Anharmonic zero-point energy of singlet HSnBr

In dimensionless normal coordinates q ∈ ℝ³, without rotational and Coriolis terms, model singlet HSnBr by H = Σωᵢ(pᵢ² + qᵢ²)/2 + V₃ + V₄ + 0.5Σqᵢ⁶, with pᵢ = −i∂ᵢ. In cm⁻¹, ω₁ = 1687 (Sn–H stretch), ω₂ = 565 (bend) and ω₃ = 231 (Sn–Br stretch), and

V₃ = −165q₁³ + 148q₁q₂² − 17q₂³ − 12q₂²q₃ − 8.3q₃³,
V₄ = 21q₁⁴ − 69q₁²q₂² + 8q₂⁴ + 1.6q₂²q₃² + 0.48q₃⁴.

These are the leading terms, rounded, of a fit to B3LYP/def2-TZVPP gradients, and the sextic wall is added by hand. Bound the lowest eigenvalue E. All claims are about this model, not about experiment.

Bounds, including any figure marked "at least", are rounded outwards (lower ones down, upper ones up), and the threshold for t is rounded up. Widths and percentages come from the printed numbers.

The wall is needed. Without it, the potential along q = t(1, 1, 0) is 1126t² − 34t³ − 40t⁴, negative beyond t = 4.90, so a wave packet moved out there has arbitrarily low energy.

The harmonic ground state has energy 1241.5, plus ¾(21 + 8 + 0.48) + ¼(−69 + 1.6) = 5.26 from V₄ and 2.8125 from the wall. So E ≤ 1249.5725. At second order, V₃'s mean slopes lower this by 173.5²/3374 + 25.5²/1130 + 18.45²/462 = 10.23, and its three-quantum states by 6.21 (4.03 from q₁³). The result, 1233.13, is no bound.

For polynomials Wᵢ(q), ‖(∂ᵢ + Wᵢ)ψ‖² ≥ 0 says that pᵢ² ≥ ∂ᵢWᵢ − Wᵢ². So E ≥ L if the potential plus Σωᵢ(∂ᵢWᵢ − Wᵢ²)/2 − L is a sum of squares. A semidefinite program finds W and a Gram matrix of size 20, which are then made exact and checked. The slack is the distance from L to the best upper bound, 1233.76, relative to the 15.8 by which the harmonic state lies above that.

terms in Wᵢ | coefficients | L | slack | time
linear | 12 | 819.7 | 2620% | 100 ms
linear, and qᵢ², qᵢ³ | 18 | 1104.9 | 816% | 100 ms
any quadratic (without qᵢ³) | 30 | 980.3 | 1600% | 100 ms
cubic in qᵢ and one other mode | 48 | 1231.4 | 15% | 200 ms
any cubic | 60 | 1231.4 | 15% | 200 ms

Ritz's method gives E ≤ 1239.56 with up to 2 quanta (10 states), 1233.83 with up to 4 quanta (35 states), 1233.77 with up to 6 quanta (84 states) and 1233.76 with up to 14 quanta (680 states).

The last certificate's largest terms are

W₁ ≈ 0.996q₁ − 0.096q₁² − 0.076 + 0.046q₂² − 0.023q₁q₂²
W₂ ≈ 0.994q₂ + 0.122q₁q₂ − 0.05q₁²q₂ − 0.032 − 0.029q₂²
W₃ ≈ 1.006q₃ − 0.056 − 0.035q₃² − 0.01q₂² + 0.008q₃³

To first order, −165q₁³ calls for 3·(−165)/5061 = −0.098 as the coefficient of q₁² in W₁; the optimum has −0.096. The dual program is a relaxation: it minimizes the energy over moments of q that obey just these inequalities. The next table gives the fall in L when one Wᵢ alone is kept linear, and uncertified moments for linear W / cubic W / the best Ritz state.

mode | loss | ⟨q⟩ | ⟨q²⟩ | ⟨q⁴⟩
1 (1687) | 210 | −0.024 / 0.103 / 0.100 | 0.752 / 0.529 / 0.524 | 13.79 / 0.77 / 0.85
2 (565) | 13 | 0.144 / 0.046 / 0.045 | 1.022 / 0.508 / 0.506 | 23.51 / 0.80 / 0.77
3 (231) | 3.9 | 0.062 / 0.076 / 0.074 | 0.534 / 0.499 / 0.495 | 1.28 / 0.75 / 0.73

Of the first row's slack, the second row (one-mode terms) removes 69%, and the fourth (those and pairs of modes) 99.43%. For this model of singlet HSnBr, 1231.4 ≤ E ≤ 1233.76, a width of 0.19% of E. The harmonic value 1241.5 is too high by at least 7.7, and the second-order one is not excluded. With the wall raised from 0.5, the same methods give [1235.4, 1239.5] (width 4.1) at 1.5 and [1246.9, 1256.5] (width 9.6) at 5.

Gaps and ratios use the printed bounds unless stated. Intermediate decimals and uncertified values are each rounded from full precision. The final lower bound is the row 'any cubic', and needs its whole certificate, not just the terms printed.